A sum of squares for two coupled anharmonic coordinates

(a) A particle in two dimensions has H = −∇² + V with V = x⁴ + x³y + y⁴/2 + xy²/2 (ħ²/2m = 1). E₀ is its lowest energy. Enclose E₀ between a sum of squares and a Gaussian.
(b) As in (a), with V = x⁴ + x³y + 4y⁴ + xy²/2.
(c) As in (a), with V = x⁴ + x³y + 9y⁴ + xy²/2.

Bounds are rounded outwards (lower ones down, upper ones up). Gaps and percentages come from the rounded numbers as printed.

(a) For any real vector field W, H = ΣAᵢ†Aᵢ + U with Aᵢ = ∂ᵢ + Wᵢ and U = V + div W − |W|². So E₀ ≥ min U.

W = (x/2, y/2) has div W = 1 and |W|² = x²/4 + y²/4, so
  U = x⁴ + x³y + y⁴/2 + xy²/2 − x²/4 − y²/4 + 1
    = (x² + xy/2 − y²/4 − 3/8)² + (7/16)(2xy/7 + y² + 4x/7 − 1/2)² + (3/14)(xy − x/3 + 7/6)² + (1/3)(x + 5/8)² + 21/64
and E₀ ≥ 21/64 > 0.32.

W = (5x/6 + y/6 + 1/4, x/6 + 2y/3 − 1/12) has div W = 3/2 and |W|² = 13x²/18 + xy/2 + 17y²/36 + 7x/18 − y/36 + 5/72, so
  U = x⁴ + x³y + y⁴/2 + xy²/2 − 13x²/18 − xy/2 − 17y²/36 − 7x/18 + y/36 + 103/72
    = (x² + xy/2 − y²/6 − y/30 − 4/9)² + (17/36)(3xy/17 + y² + 48x/85 − y/85 − 1711/2550)² + (7/102)(xy − x/5 + y/70 + 253/700)² + (1/75)(x + y/2 − 19/24)² + (37/4200)(y + 17/555)² + 320669/319680
and E₀ ≥ 320669/319680 > 1.00.

Upper bound. Let ψ² be Gaussian with covariance C = [[α, κ], [κ, β]] and mean (x₀, y₀), so that its kinetic energy is tr C⁻¹/4. Here ⟨V⟩ = x₀⁴ + 6x₀²α + 3α² + x₀³y₀ + 3x₀²κ + 3x₀y₀α + 3ακ + y₀⁴/2 + 3y₀²β + 3β²/2 + x₀y₀²/2 + x₀β/2 + y₀κ. With α = 1/3, β = 1/2, κ = −1/12, x₀ = −1/12 and y₀ = 1/20, E₀ ≤ (18/23 + 12/23) + (7201/20736 − 617/6912 + 121201/320000 − 241/9600) < 1.92.

So 1.00 ≤ E₀ ≤ 1.92, a gap of 48% of the zero-point energy (1.90). Numerically (uncertified) E₀ ≈ 1.841. On the same scale the lower bounds 0.32 and 1.00 miss it by 80% and 44%, and the upper by 4.2%.

(b) W = (x, y) has div W = 2 and |W|² = x² + y², so
  U = x⁴ + x³y + 4y⁴ + xy²/2 − x² − y² + 2
    = (x² + xy/2 − y²/2 − 1/2)² + (15/4)(xy/15 + y² − 4/15)² + (11/15)(xy + 15y/44 + 19/44)² + (73/176)(y − 19/73)² + 385/292
and E₀ ≥ 385/292 > 1.31.

W = (x/2, 3y/2) has div W = 2 and |W|² = x²/4 + 9y²/4, so
  U = x⁴ + x³y + 4y⁴ + xy²/2 − x²/4 − 9y²/4 + 2
    = (x² + xy/2 − y²/2 − 1/8)² + (15/4)(xy/15 + y² − 23/60)² + (11/15)(xy + 15y/44 + 19/88)² + (73/176)(y − 19/146)² + 813/584
and E₀ ≥ 813/584 > 1.39.

Upper bound. Here ⟨V⟩ = x₀⁴ + 6x₀²α + 3α² + x₀³y₀ + 3x₀²κ + 3x₀y₀α + 3ακ + 4y₀⁴ + 24y₀²β + 12β² + x₀y₀²/2 + x₀β/2 + y₀κ. With α = 2/5, β = 1/5, κ = 0, x₀ = 0 and y₀ = 0, E₀ ≤ (5/8 + 5/4) + (12/25 + 12/25) = 567/200 < 2.84.

So 1.39 ≤ E₀ ≤ 2.84, a gap of 53% of the zero-point energy (2.73). Numerically (uncertified) E₀ ≈ 2.727. On the same scale the lower bounds 1.31 and 1.39 miss it by 52% and 49%, and the upper by 4.1%.

(c) W = (x, y) has div W = 2 and |W|² = x² + y², so
  U = x⁴ + x³y + 9y⁴ + xy²/2 − x² − y² + 2
    = (x² + xy/2 − 3y²/4 − 1/2)² + (135/16)(2xy/45 + y² − 2/15)² + (37/30)(xy + 15y/74 + 9/37)² + (133/296)(y − 18/133)² + 202/133
and E₀ ≥ 202/133 > 1.51.

W = (x, 2y) has div W = 3 and |W|² = x² + 4y², so
  U = x⁴ + x³y + 9y⁴ + xy²/2 − x² − 4y² + 3
    = (x² + xy/2 − y²/2 − 1/2)² + (35/4)(xy/35 + y² − 2/7)² + (26/35)(xy + 35y/104 + 45/104)² + (173/416)(y − 45/173)² + 1293/692
and E₀ ≥ 1293/692 > 1.86.

Upper bound. Here ⟨V⟩ = x₀⁴ + 6x₀²α + 3α² + x₀³y₀ + 3x₀²κ + 3x₀y₀α + 3ακ + 9y₀⁴ + 54y₀²β + 27β² + x₀y₀²/2 + x₀β/2 + y₀κ. With α = 1/3, β = 1/6, κ = 0, x₀ = 0 and y₀ = 0, E₀ ≤ (3/4 + 3/2) + (1/3 + 3/4) = 10/3 < 3.34.

So 1.86 ≤ E₀ ≤ 3.34, a gap of 45% of the zero-point energy (3.26). Numerically (uncertified) E₀ ≈ 3.256. On the same scale the lower bounds 1.51 and 1.86 miss it by 54% and 43%, and the upper by 2.6%.